Ground state of a quantum tree with five Dirichlet ends

The wires are AD, BC, DE, DF, EG, EH, AO, CO, CO, FO of length 1; AB, FI, BO of length 2. On each, the Hamiltonian is −d²/dx². At an end marked O, ψ = 0. At the vertices A to I, ψ is continuous and its outgoing slopes add up to zero. Bound the lowest level λ₁.

Bounds are rounded outwards (lower ones down, upper ones up), and the tabulated energies are rounded up. Gaps come from the printed bounds.

The total length is 16, and cutting DE, EG, EH or FI would isolate a part from O, so rearrangement onto an interval with one free end gives λ₁ ≥ π²/1024 ≥ 0.00963.

The torsion function w solves −w″ = 1. Its vertex values, named after the vertices, obey Σ(own − neighbour's)/ℓ = Σℓ/2, summed over a vertex's wires, of lengths ℓ:

5A − B − 2D = 4
−A + 4B − 2C = 5
−2B + 6C = 3
−2A + 6D − 2E − 2F = 3
−2D + 6E − 2G − 2H = 3
−2D + 5F − I = 4
−2E + 2G = 1
−2E + 2H = 1
−F + I = 2

So (A, B, C, D, E, F, G, H, I) = (788, 600, 301, 1266, 1771, 936, 1872, 1872, 1340)/202.

wire | ℓ | w, with x from the first end | maximum | ∫w | ∫w²
AB | 2 | 394/101 + 54x/101 − x²/2 | 4.044 at x = 54/101 | 7.538 | 28.60
AD | 1 | 394/101 + 579x/202 − x²/2 | 6.267 at D | 5.167 | 27.17
BC | 1 | 300/101 − 99x/101 − x²/2 | 2.970 at B | 2.314 | 5.54
DE | 1 | 633/101 + 3x − x²/2 | 8.767 at E | 7.601 | 58.29
DF | 1 | 633/101 − 229x/202 − x²/2 | 6.267 at D | 5.534 | 30.85
EG | 1 | 1771/202 + x − x²/2 | 9.267 at G | 9.101 | 82.84
EH | 1 | 1771/202 + x − x²/2 | 9.267 at H | 9.101 | 82.84
FI | 2 | 468/101 + 2x − x²/2 | 6.634 at I | 11.934 | 71.92
AO | 1 | 394/101 − 687x/202 − x²/2 | 3.901 at A | 2.034 | 5.41
BO | 2 | 300/101 − 49x/101 − x²/2 | 2.970 at B | 3.637 | 8.13
CO | 1 | 301/202 − 100x/101 − x²/2 | 1.490 at C | 0.828 | 0.87
CO | 1 | 301/202 − 100x/101 − x²/2 | 1.490 at C | 0.828 | 0.87
FO | 1 | 468/101 − 835x/202 − x²/2 | 4.634 at F | 2.400 | 7.55

For a positive function, the least value of −w″/w is a lower bound (Barta), so λ₁ ≥ 1/max w ≥ 0.1079. As a trial state, w gives λ₁ ≤ ∫w/∫w² ≈ 68.02/410.9, at most 0.1656.

Grounding one more vertex (ψ = 0 there) gives a lowest level of at most λ₂. The new torsion function peaks at 20/3 for A, 96/11 for B, 374/41 for C, 7/2 for D, 4.521 for E, 234/37 for F, 191/37 for G, 191/37 for H and 8.138 for I. With D grounded it has A = 58/47, B = 102/47, C = 115/94, E = 5/2, F = 3/2, G = 3, H = 3, I = 7/2 and peaks at I, so Barta gives λ₂ ≥ 0.285.

The energy of w is 68.02/410.9 ≈ 0.16554, and its variance is 16/410.9 − 0.16554² ≈ 0.01154. Temple's bound is 0.16554 − 0.01154/(0.285 − 0.16554), so λ₁ ≥ 0.0689, no better than Barta's 0.1079. Each further step solves −v″ = w and replaces w by v. The table gives its energy and variance, and Temple's bound both with λ₂ ≥ 0.285 and with λ₂ ≥ 0.378, which an exact count of levels proves.

step | upper | variance | lower, with 0.285 | with 0.378 | smaller gap/upper | time so far
1 | 0.1656 | 0.01154 | 0.0689 | 0.1112 | 33% | <1 ms
2 | 0.15031 | 0.000483 | 0.1467 | 0.1481 | 1.5% | 2 ms
3 | 0.14913 | 4.0×10⁻⁵ | 0.14883 | 0.14895 | 0.12% | 4 ms
4 | 0.1490227 | 3.8×10⁻⁶ | 0.148994 | 0.149006 | 0.011% | 6 ms